Delsarte–Yudin and Cohn–Woo three-point bounds for 74 particles on the sphere S¹¹ with the Gaussian core exp(−4r²)

N = 74 classical particles lie on the unit sphere in ℝ¹², and r is the chord between two. The energy E sums exp(−4r²) over all 2701 pairs, and E₀ is its minimum.

Bounds are rounded outwards (lower ones down, upper ones up). The percentages that pairs and triples leave or close come from the printed bounds.

With t = x·y = 1 − r²/2, a pair has f(t) = exp(8t − 8). The zonal polynomials of S¹¹ are P₁ = t, P₂ = (12t² − 1)/11, P₃ = (14t³ − 3t)/11, P₄ = (224t⁴ − 84t² + 3)/143, … By the addition theorem, each structure factor S_k = 1 + (1/37) Σ_pairs P_k(t) is a sum of squares. For h = Σ c_k P_k,
E = 2738 c₀ − 37 h(1) + Σ_pairs (f − h) + 37 Σ_(k≥1) c_k S_k,
so E₀ ≥ 2738 c₀ − 37 h(1) if h ≤ f and c₁, c₂, … ≥ 0.

Where should h touch f? The uniform moments are ⟨t^j⟩ = 0, 1/12, 0, 1/56, … If S₁ to S_m vanished, a particle's 73 partners would have Σ t^j = 74⟨t^j⟩ − 1 = −1, 31/6, −1, 9/28, … up to j = m. Rule m, the Gauss or Radau quadrature for these sums, puts w partners at each root t of a polynomial. As f's derivatives are nonnegative, its Hermite interpolant there is an h ≤ f. Each has c_k ≥ 0, and proves E₀ ≥ 37 Σ w f. The last column is the rule's own 1 + Σ w P_(m+1)(t), which no real configuration can make negative. All entries are calculated from the unrounded t and w.
m | polynomial | t (w) | f(t) | lower bound | S_(m+1)
1 | 73t + 1 | −0.014 (73) | 0.0003006 | 0.81 | −5.6
2 | (t + 1)(432t − 25) | −1 (4.94), 0.058 (68.06) | 1.125×10⁻⁷, 0.0005330 | 1.34 | −5.0
3 | 366t² + 66t − 25 | −0.367 (26.4), 0.186 (46.6) | 1.786×10⁻⁵, 0.001489 | 2.584 | 0.33
At m = 4 the rule needs w = −0.41 at t = −1. Rule 3 has S₅ = 1.7, S₆ = 1.3, S₇ = 0.66, S₈ = 0.89, S₉ = 1.1, and nothing negative up to k = 16, so by duality those degrees add nothing.

For an explicit h of degree 3, round the nodes to −0.4, −0.4, 0.2, 0.2 (doubled where h is tangent). Calculated unrounded and shown to 6 decimals, f's divided differences are
order 0: 0.000014, 0.000014, 0.001662, 0.001662
order 1: 0.000109, 0.002746, 0.013292
order 2: 0.004395, 0.017577
order 3: 0.021969
h = 0.000014 + 0.000109(t + 0.4) + 0.004395(t + 0.4)² + 0.021969(t + 0.4)²(t − 0.2)
= 0.000058 + 0.003625t + 0.017577t² + 0.021969t³
= 0.001522 + 0.008333 P₁ + 0.016112 P₂ + 0.017262 P₃.
Here f − h = (t + 0.4)²(t − 0.2)² f⁽⁴⁾(ξ)/24 ≥ 0, h(1) = 0.043229 and E₀ ≥ 2.56.

Could real particles follow rule 3? Call its shells A, B. The polynomials ℓ_a = Σ ℓ_ak P_k that are 1 on shell a and 0 on the others are 0.3369 − 1.8085 P₁, 0.6631 + 1.8085 P₁. Sums of their products would be uniform averages, so a pair in shell c, at t, would carry 74 Σ ℓ_ak ℓ_bk P_k(t)/n_k − ℓ_a(1)δ_bc − ℓ_b(1)δ_ac triangles with the other sides a and b, where n_k = 1, 12 counts harmonics. The table uses the unrounded t and ℓ.
ab on c | Gram determinant | count
AA on A | 0.498 | 3.949
AB on A | 0.747 | 21.456
BB on A | 0.771 | 25.139
AA on B | 0.747 | 12.159
AB on B | 0.771 | 14.246
BB on B | 0.909 | 31.349
The counts aren't all integers. About one particle, each of its B partners would see others at azimuthal cosines −0.416 (×14.246), 0.157 (×31.349), so (from the unrounded values) their structure factors on S¹⁰ would start 0, 0, 0.13, 0.76, 1.63, 1.09.

For three distinct particles x, y, z let u = x·y, v = x·z, p = y·z − uv and q = (1 − u²)(1 − v²). The zonal polynomials of the azimuths about x become Q₀ = 1, Q₁ = p, Q₂ = (11p² − q)/10, Q₃ = (13p³ − 3pq)/10, Q₄ = (65p⁴ − 26p²q + q²)/40, Q₅ = (17p⁵ − 10p³q + pq²)/8, … Averaged over triples, M_k[i, j] = 72⟨u^i v^j Q_k⟩ + ⟨u^(i+j) (1 − u²)^k⟩ is positive semidefinite, by the same addition theorem, and the Gram determinant requires q ≥ p². A semidefinite program adds this up to total degree D, and interval arithmetic verifies its bound.
D | moments | nearest shells t (w) with w > 0.06, uncertified | lower bound | seconds
6 | 22 | −0.37 (26.4), 0.19 (46.6) | no gain | 0.2
8 | 40 | −0.37 (26.4), 0.19 (46.6) | no gain | 0.3
10 | 66 | −0.37 (26.4), 0.19 (46.6) | no gain | 0.7
12 | 101 | −0.37 (26.4), 0.19 (46.6) | no gain | 1.7

The best of 1000 numerical descents has, numerically, 74 inequivalent sites, with t from −0.564 to 0.310. Its verified energy gives 2.584 ≤ E₀ ≤ 2.801. Pairs alone leave 7.7% of the upper bound. Triples close 0% of that at D = 6, 0% at D = 8, 0% at D = 10 and 0% at D = 12, leaving 7.7%.